Lower bounds from spin-reflection positivity for a C₁₂H₁₂ non-Kekulé diradical with one square in the Pariser–Parr–Pople model

The molecule is C₁₂H₁₂, with the SMILES [CH2]C=CC(C=C)=C1C(=C)C=C1[CH2]. Its 12 carbons, numbered in that order, have one π orbital each, and the 12 bonds are 1–2–3–4–5–6, 7–8–9, 10–11–12, 4–7, 7–11 and 8–10. The Hamiltonian is H = −t Σ hᵢⱼ + U Σ nᵢ↑nᵢ↓ + Σ Vᵢⱼ(nᵢ − 1)(nⱼ − 1), where hᵢⱼ = Σσ (c†ᵢσ cⱼσ + h.c.) hops along a bond. Here t = 2.4 eV and U = 8 eV. The geometry is idealized as flat, with bonds of 1.4 Å, regular rings, radial bonds from the rings and 120° angles in the chains; 1–2–3–4, 2–3–4–7, 7–4–5–6 and 3–4–7–8 are trans. The last sum has each pair of atoms once. At r Å apart, Vᵢⱼ is the screened form U/(2√(1 + 0.6117r²)) rounded to 0.01 eV, which at the shortest distances gives 2.70 eV at 1.40 Å, 2.17 eV at 1.98 Å and 1.87 eV at 2.42 Å.

E(M) is the lowest energy of this finite lattice model with 12 π electrons and Sᶻ = M, that is, with total spin at least M. We certify these energies and the spin gap.

Bounds are rounded outwards (lower ones down, upper ones up), unless marked ≈. Differences and percentages come from the printed numbers, and errors marked < are rounded up.

Atoms 1, 3, 5, 7, 9, 10 and 12 form one sublattice, against five in the other, and we start from half the difference, M = 1. Exchange particles and holes for the down spins, with a sign on one sublattice. A state becomes a 792×792 matrix W, indexed by the occupations a of seven up electrons and b of seven down holes. H acts as L(W) = TW + WT + D∘W, where T is the spinless hopping, ∘ multiplies entries, and D(a, b) = ½Σᵢⱼ Vᵢⱼ(aᵢ − bᵢ)(aⱼ − bⱼ) with Vᵢᵢ = 8 eV. Moving one electron from atom 1 to 2 costs D = 8 − 2.7 = 5.3 eV. The matrix V has no eigenvalue below 4.56 eV, so the cross term −a·Vb is minus a Gram matrix.

Replacing a Hermitian W by |W| can't raise that term and changes no other, so some lowest state has W₀ ⪰ 0 (Lieb). If W ≻ 0 and L(W) ⪰ eW, then E(1) tr(W₀W) = tr(W₀L(W)) ≥ e tr(W₀W). This matrix form of Barta's bound needs only 792×792 factorizations for 627,264 amplitudes. The Hückel levels are ±5.801, ±4.287, ±3.034, ±2.400, ±1.458 and 0 (twice) eV. W = 1 has L(W) = 2T, so the lowest seven give e ≈ 2×(−16.980) = −33.960 eV. The best determinant found gives −19.60564 eV and a converged Lanczos vector −21.50390 eV. Errors below are measured from the latter, as shares of the correlation energy between the two, 1.89826 eV.

The matrix exp(−βT) is a projected spin-density-wave state, and multiplying its entries by exp(−gD), a Jastrow factor, keeps it positive (β and g are in 1/eV). With tr W² = 1 and δ = 10⁻⁷ added to the diagonal, the largest e and the Rayleigh quotient bracket E(1) (a dash is below −100):

β | g = 0 | g = 0.02 | g = 0.05 | g = 0.07 | g = 0.1
0.2 | [−24.3, −17.3] | [−24.6, −16.7] | [−25.4, −15.5] | [−26.0, −14.6] | [−26.8, −13.2]
0.4 | [–, −19.6] | [−59, −19.9] | [−23.0, −19.8] | [−23.1, −19.5] | [−24.0, −18.6]
0.5 | [–, −19.5] | [−87, −20.1] | [−27.5, −20.4] | [−22.7, −20.3] | [−23.3, −19.7]
1 | [–, −18.8] | [–, −19.8] | [−53, −20.78] | [−39, −21.08] | [−30.9, −21.03]
2 | [–, −18.3] | [–, −19.4] | [−88, −20.54] | [−68, −20.94] | [−57, −21.04]
5 | [–, −18.2] | [–, −19.3] | [–, −20.4] | [–, −20.87] | [–, −20.99]

The best lower bound here, at β = 0.5 and g = 0.07, errs by 63%, and the best upper bound, at β = 1 and g = 0.07, by 22%. The latter state's own lower bound is worse than that of W = 1. Lanczos vectors grown from W = 1 needn't be positive, so δ is tuned for their lower bounds.

steps | least eigenvalue of W | δ | E(1) ≥ | error | E(1) ≤ | error
4 | −0.03 | 0.1 | −27.21 | 301% | −17.304 | 221%
8 | −0.01 | 0.1 | −23.97 | 130% | −20.686 | 43%
12 | −0.02 | 0.3 | −28.34 | 360% | −21.381 | 6.5%
16 | −0.006 | 0.1 | −29.02 | 396% | −21.490 | 0.73%
24 | −8×10⁻⁵ | 0.001 | −24.34 | 149% | −21.50379 | 0.0058%
32 | −2×10⁻⁵ | 10⁻⁴ | −21.98 | 25% | −21.50390 | <0.0006%

After 100 Lanczos steps, W's eigenvalues begin 0.865, 0.223, 0.206, 0.193 and 0.160, and seven of the 792 are below 10⁻⁷. With δ = 10⁻⁹ it proves −21.50392 ≤ E(1) ≤ −21.50390 eV, in 5.8 s. Other sectors go the same way.

M | size of W | free electrons | E(M) ≥ | E(M) ≤ | E(M) − E(M − 1)
0 | 924 | −33.960 | −21.5040 | −21.5039 | –
1 | 792 | −33.960 | −21.5040 | −21.5039 | [−0.0001, 0.0001]
2 | 495 | −31.044 | −19.7095 | −19.7094 | [1.7944, 1.7946]
3 | 220 | −26.244 | −16.6536 | −16.6535 | [3.0558, 3.0560]
4 | 66 | −20.176 | −12.8375 | −12.8374 | [3.8160, 3.8162]
5 | 12 | −11.602 | −7.4731 | −7.4730 | [5.3643, 5.3645]
6 | 1 | 0.000 | 0.0000 | 0.0000 | [7.4730, 7.4731]

So E(1) belongs to a triplet, no state lies more than 0.0001 eV below it, and the lowest state of higher spin is 1.7944 to 1.7946 eV above it, against 2.916 eV for free electrons.